Weighted Anderson clusters for the spin-1 Heisenberg chain of linked squares

Each cell n ∈ ℤ has spins aₙ, bₙ, cₙ and dₙ of length 1 (ħ = 1), and

H = Σₙ [aₙ·bₙ + aₙ·cₙ + bₙ·dₙ + cₙ·dₙ − 0.5 dₙ·aₙ₊₁].

Bound the ground-state energy per cell, e, by sharing each coupling among its copies in a finite cluster, equally and then optimally.

Gaps and percentage ranges come from the printed, rounded bounds, and the ranges are rounded outwards (lower ends down, upper ends up).

If the translates of K add up to H, then e is at least K's lowest level. All bounds are verified and rounded outwards. On the consecutive sites a₁, b₁, c₁, d₁, a₂, b₂ (written a₁…b₂), equal shares give

K = (1/2) (a₁·b₁ + a₂·b₂) + a₁·c₁ + b₁·d₁ + c₁·d₁ − (1/2) d₁·a₂.

The lowest sectors of K begin at −6.442 for total spin 0 (15 multiplets), −6.014 for 1 (36), −5.235 for 2 (40) and −4.185 for 3 (29). So e ≥ −6.442.

The lowest multiplet has ⟨a₁·b₁⟩ = −1.35 and ⟨a₂·b₂⟩ = −1.92. To first order, moving part of a positive coupling to a copy with a higher mean raises the level. Optimizing and rounding gives

K = a₁·b₁ + a₁·c₁ + b₁·d₁ + c₁·d₁ − 0.5 d₁·a₂.

The lowest sectors of K begin at −6.206 for total spin 0, −6.206 for 1, −6.206 for 2 and −5.228 for 3. So e ≥ −6.206. These shares leave b₂ out altogether.

Matrix-product states of bond dimension χ give e ≤ −5.329 (χ = 2), −5.965 (χ = 4), −6.082 (χ = 8) and −6.114 (χ = 16 to 48). For 9 of the 14 clusters tried, picked by their results, the table has the lower bound with equal shares, that level's total spin, and the bound with optimized shares. A gap is the distance to −6.114 as a fraction of |e| ≈ 6.114.

cluster | spins | states | equal shares | total spin | gap | optimized | gap | time
a₁…a₂ | 5 | 243 | −6.206 | 1 | 1.5% | −6.206 | 1.5% | 0.01 s
a₁…b₂ | 6 | 729 | −6.442 | 0 | 5.4% | −6.206 | 1.5% | 0.04 s
b₁…c₂ | 6 | 729 | −6.219 | 2 | 1.7% | −6.219 | 1.7% | 0.01 s
c₁…d₂ | 6 | 729 | −6.442 | 0 | 5.4% | −6.206 | 1.5% | 0.04 s
d₁…a₃ | 6 | 729 | −6.160 | 2 | 0.75% | −6.160 | 0.75% | 0.02 s
c₁…a₃ | 7 | 2187 | −6.402 | 1 | 4.7% | −6.160 | 0.75% | 0.07 s
b₁…a₃ | 8 | 6561 | −6.188 | 0 | 1.2% | −6.160 | 0.75% | 0.2 s
a₁…a₃ | 9 | 19683 | −6.163 | 1 | 0.80% | −6.131 | 0.28% | 0.8 s
d₁…d₃ | 9 | 19683 | −6.163 | 1 | 0.80% | −6.131 | 0.28% | 0.9 s

So −6.131 ≤ e ≤ −6.114. The lower bound comes from the row d₁…d₃, whose shares are listed below. The cluster b₁…c₂, which cuts a₁·b₁, a₁·c₁ on the left and b₂·d₂, c₂·d₂ on the right, leaves an optimized gap of 0.105, which is 2.3 times the 0.046 of d₁…a₃, which cuts b₁·d₁, c₁·d₁ on the left and a₃·b₃, a₃·c₃ on the right. On c₁…a₃ optimizing gains 0.242. With the rest kept equal, reweighting cₙ·dₙ alone recovers over 99.9% of the unrounded gain; dₙ·aₙ₊₁ alone, 3% (separate gains need not add up).

On d₁…d₃, the rounded shares below, listed from left to right, prove e ≥ −6.131. At the optimum, some state of the lowest level gives all copies of a term one mean. The means are uncertified.

term | copies' means at equal shares | new shares | common mean at the optimum | trial state
aₙ·bₙ | −1.45, −1.48 | 0.63, 0.37 | −1.468 | −1.475
aₙ·cₙ | −1.45, −1.48 | 0.63, 0.37 | −1.468 | −1.475
bₙ·dₙ | −1.46, −1.50 | 0.9, 0.1 | −1.474 | −1.475
cₙ·dₙ | −1.46, −1.50 | 0.9, 0.1 | −1.474 | −1.475
dₙ·aₙ₊₁ | 0.70, 0.44 | −0.16, −0.34 | 0.493 | 0.427

The classical energy is −4.5, so fluctuations deepen it by 35.8 to 36.3%. Linear spin-wave theory gives −5.8460, above [−6.131, −6.114].

With coupling J on dₙ·aₙ₊₁, the cluster a₁…b₂ has these rounded best shares. The upper bounds use χ ≤ 16.

J | equal-share bound | shares of aₙ·bₙ | e ≥ | e ≤
−0.25 | −6.326 | 1, 0 | −6.061 | −6.030
−0.75 | −6.603 | 1, 0 | −6.393 | −6.239
−1 | −6.791 | 1, 0 | −6.602 | −6.394
−1.5 | −7.209 | 1, 0 | −7.052 | −6.763